Band bottom of an orthorhombic array of quantum dots with space group Pbam

A particle in the infinite continuum has H = −∇²/(4π²) + V. The cell is spanned by perpendicular vectors of lengths 1, 1.25 and 1.5. With centres in fractional coordinates, V = −0.6 in cubes of side 0.26 (parallel to the axes) centred at (0.2, 0.8, 0.3), (0.2, 0.8, 0.7), (0.3, 0.3, 0.3), (0.3, 0.3, 0.7), (0.7, 0.7, 0.3), (0.7, 0.7, 0.7), (0.8, 0.2, 0.3) and (0.8, 0.2, 0.7); and V = 0 elsewhere. Bound its least energy E₀.

Bounds are rounded outwards (lower ones down, upper ones up), and each term in a sum's upper bound is rounded up. Percentage widths come from the printed numbers.

The cubes fill f = 8×0.26³/1.875 ≈ 0.074991 of the cell. So ⟨V⟩ ≈ −0.0449946, its variance is σ² ≈ 0.024972, and −0.6 ≤ E₀ ≤ −0.04499. Wave vectors are listed in the reciprocal basis, so exp(2πi G·r) is periodic for integers G = (h, j, l), and |G|² = h² + 0.64j² + (4/9)l². The ground state is periodic, and every wave but the constant has kinetic energy t = |G|² ≥ 4/9. Temple's bound fails, since 4/9 − 0.6 doesn't exceed ⟨V⟩. Capping all those t at 4/9 lowers H to 4/9 + V minus 4/9 times the projector on the constant. So E is a lower bound if 4/9 + V − E is positive, with harmonic mean at least 4/9. At E = −0.23917 that mean is 1/(0.074991/(4/9 − 0.36083) + 0.925009/(4/9 + 0.23917)) ≈ 0.444448.

The Fourier coefficients are V(G) = V f F S, where F is the product of sin x/x at x = π × side × each Cartesian component of G, and S is the mean of exp(−2πi G·r) over the centres. Let w sum |V(G)|² over a set of equivalent G, so that by Parseval the w total σ². Among the first shells, it vanishes for (0, 1, 0), (1, 0, 0), (0, 1, 1) and (1, 0, 1). Off the constant, H ≥ t − 0.6, so by the Schur complement any E below −7/45 with Σ w/(t − 0.6 − E) ≤ ⟨V⟩ − E is a lower bound. Try E = −0.15902, with F and w calculated from unrounded values:

G | count | t | F | S | w | w/(t − 0.44098) ≤
(0, 0, 1) | 2 | 4/9 | 0.951 | −0.309 | 0.00034991 | 0.101001
(1, 1, 0) | 4 | 1.64 | 0.830 | 0.095 | 5.09×10⁻⁵ | 0.000043
(0, 0, 2) | 2 | 16/9 | 0.814 | −0.809 | 0.001755 | 0.001313
(1, 1, 1) | 8 | 469/225 | 0.790 | −0.030 | 8.80×10⁻⁶ | 0.000006

The remaining 0.022807, or 91% of σ², has t ≥ 544/225 and adds at most 0.011538. The total, 0.113901, is under ⟨V⟩ − E ≥ 0.114025, so E₀ ≥ −0.15902, which beats −0.23917.

Now keep all waves below t = Λ, and write [g] for a function's matrix in them. Schur's bound subtracts ([V²] − [V]²)/(Λ − 0.6 − E) from [V]. Capping the kinetic energy at Λ replaces [V] by [1/(Λ + V − E)]⁻¹ − Λ + E, since a positive g is at least [1/g]⁻¹. Either way, E is a lower bound if t plus that matrix has no eigenvalue below E.

waves | Λ | Ritz (upper) | Schur | capped | width/(⟨V⟩ − E₀) | time
1 | 4/9 | −0.04 | −0.27 | −0.24 | 3653% | 3 ms
15 | 1.64 | −0.045 | −0.069 | −0.068 | 420% | 3 ms
51 | 3.56 | −0.0474 | −0.0554 | −0.0550 | 139% | 6 ms
151 | 7.20 | −0.0499 | −0.0520 | −0.0519 | 37% | 25 ms
405 | 13.8 | −0.05041 | −0.05110 | −0.05109 | 12% | 0.2 s
961 | 25.3 | −0.05047 | −0.05080 | −0.05079 | 5.8% | 1.9 s

So −0.05079 ≤ E₀ ≤ −0.05047. The table's percentages take ⟨V⟩ − E₀ as 0.0054754. From 151 waves on, the width falls about as Λ^−1.5. The Ritz state has kinetic energy 0.0060, and 9.4% of its weight in the cubes, which fill 7.5%.

Second-order perturbation theory has Σw/t ≈ 0.000787 + 0.000031 + 0.000987 + 0.000004, plus at most 0.009434. Its energy, in [−0.05624, −0.04680], isn't placed on either side of E₀ by these bounds.

At other strengths:

V scaled by | ⟨V⟩ | capped, one wave | E₀ from 405 waves
−1 | 0.04499 | 0.01951 | [0.04000, 0.04048]
0.25 | −0.01125 | −0.01610 | [−0.011601, −0.011564]
1 | −0.04499 | −0.23917 | [−0.05109, −0.05041]
4 | −0.17998 | −1.99564 | [−0.316, −0.296]